Quantum free energy of a uniaxial quartic trap at T = 1

With ħ and Boltzmann's constant 1, H = (p_x² + p_y² + p_z²)/2 + V on the whole of space, and V = 2x² + 2y² + (1/2)(x² + y² + z²)². Bound F = −T ln Z, where Z = tr e^(−H/T).

Bounds are rounded outwards (lower ones down, upper ones up), and the gaps between them come from the printed numbers, unless stated otherwise.

Expanded, V = (1/2)x⁴ + x²y² + x²z² + (1/2)y⁴ + y²z² + (1/2)z⁴ + 2x² + 2y².

Take a Gaussian state centred at 0 with covariances [6/25, 0, 0; 0, 6/25, 0; 0, 0, 2/5] in position and [3/2, 0, 0; 0, 3/2, 0; 0, 0, 5/4] in momentum. By Wick, ⟨x⁴⟩ = 108/625, ⟨x²y²⟩ = 36/625, ⟨x²z²⟩ = 12/125, ⟨y⁴⟩ = 108/625, ⟨y²z²⟩ = 12/125, ⟨z⁴⟩ = 12/25, ⟨x²⟩ = 6/25 and ⟨y²⟩ = 6/25, so ⟨H⟩ = 17/8 + 54/625 + 36/625 + 12/125 + 54/625 + 12/125 + 6/25 + 12/25 + 12/25 = 18737/5000. The covariances' product has eigenvalues (n + ½)² = 9/25, 9/25, 1/2, and those Bose occupations give the entropy S = Σ[(n + 1)ln(n + 1) − n ln n] ≈ 1.2235. Any state has ⟨H⟩ − TS ≥ F (Gibbs–Bogoliubov), so F ≤ 2.5239.

Oscillator states |n,m,l⟩ of frequencies 5/2, 5/2 and 2 have ⟨H⟩ = (3/25)n² + (4/25)nm + (1/5)nl + (3/25)m² + (1/5)ml + (3/16)l² + (47/20)n + (47/20)m + (111/80)l + 2323/800, whose lowest values are 2.904, 4.479, 5.374, 5.374, 6.429, 7.149, 7.149. By Peierls's inequality their Boltzmann factors sum to at most Z, so all those with n, m, l ≤ 9 together give F ≤ 2.5236.

From below, V = 3x² + 3y² + z² − 1/2 + P with P = (1/2)(x² + y² + z² − 1)² ≥ 0. Dropping P lowers every level, and leaves a harmonic well with floor −1/2 and ω² = 2, 6, 6. The floor plus Σ T ln(2 sinh(ω/2T)), about −0.50000 + 0.42856 + 1.13445 + 1.13445, gives F ≥ 2.1974.

Another split, picked for its gap in a larger basis, is V = 7x² + 7y² + 5z² − 25/2 + P with P = (1/2)(x² + y² + z² − 5)². Now keep P, and let Π project on the harmonic well's states of few quanta. The levels of ΠHΠ bound F from above. Replacing P by the smaller PΠ(ΠPΠ)⁻¹ΠP (Bazley–Fox) bounds it from below, and changes only finitely many harmonic levels, so the rest sum exactly. Gaps are relative to the estimated mean energy above V's minimum, Δ ≈ 3.65.
quanta | states | F ≥ | F ≤ | gap/Δ | time
1 | 4 | −2.114 | 3.076 | 142% | 0.01 s
2 | 10 | 0.509 | 2.695 | 60% | 0.01 s
3 | 20 | 2.118 | 2.563 | 12% | 0.02 s
4 | 35 | 2.449 | 2.509 | 1.6% | 0.03 s
6 | 84 | 2.48746 | 2.48836 | 0.025% | 0.09 s
8 | 165 | 2.487761 | 2.487809 | 0.0013% | 0.3 s
11 | 364 | 2.4877650 | 2.4877659 | 2.5×10⁻⁵% | 1 s
With 20 states the first levels lie in [2.80, 2.91], [4.38, 4.50], [4.58, 5.39], [5.29, 5.39], [5.29, 7.30], [5.31, 7.84], [5.31, 7.84]. With the first split, 84 states would leave an unrounded gap of 0.12% of Δ. That split's harmonic bound beats the first row's lower bound.

These are the bounds on F over a range of temperatures, with each simple method's parameters chosen anew.
T | harmonic: F ≥ | 364 states | Gaussian: F ≤ | Peierls: F ≤
2 | 0.056 | [0.555, 0.556] | 0.651 | 0.633
1 | 2.197 | [2.487, 2.488] | 2.524 | 2.524
1/2 | 2.628 | [2.841, 2.842] | 2.859 | 2.861
1/4 | 2.677 | [2.869, 2.870] | 2.882 | 2.884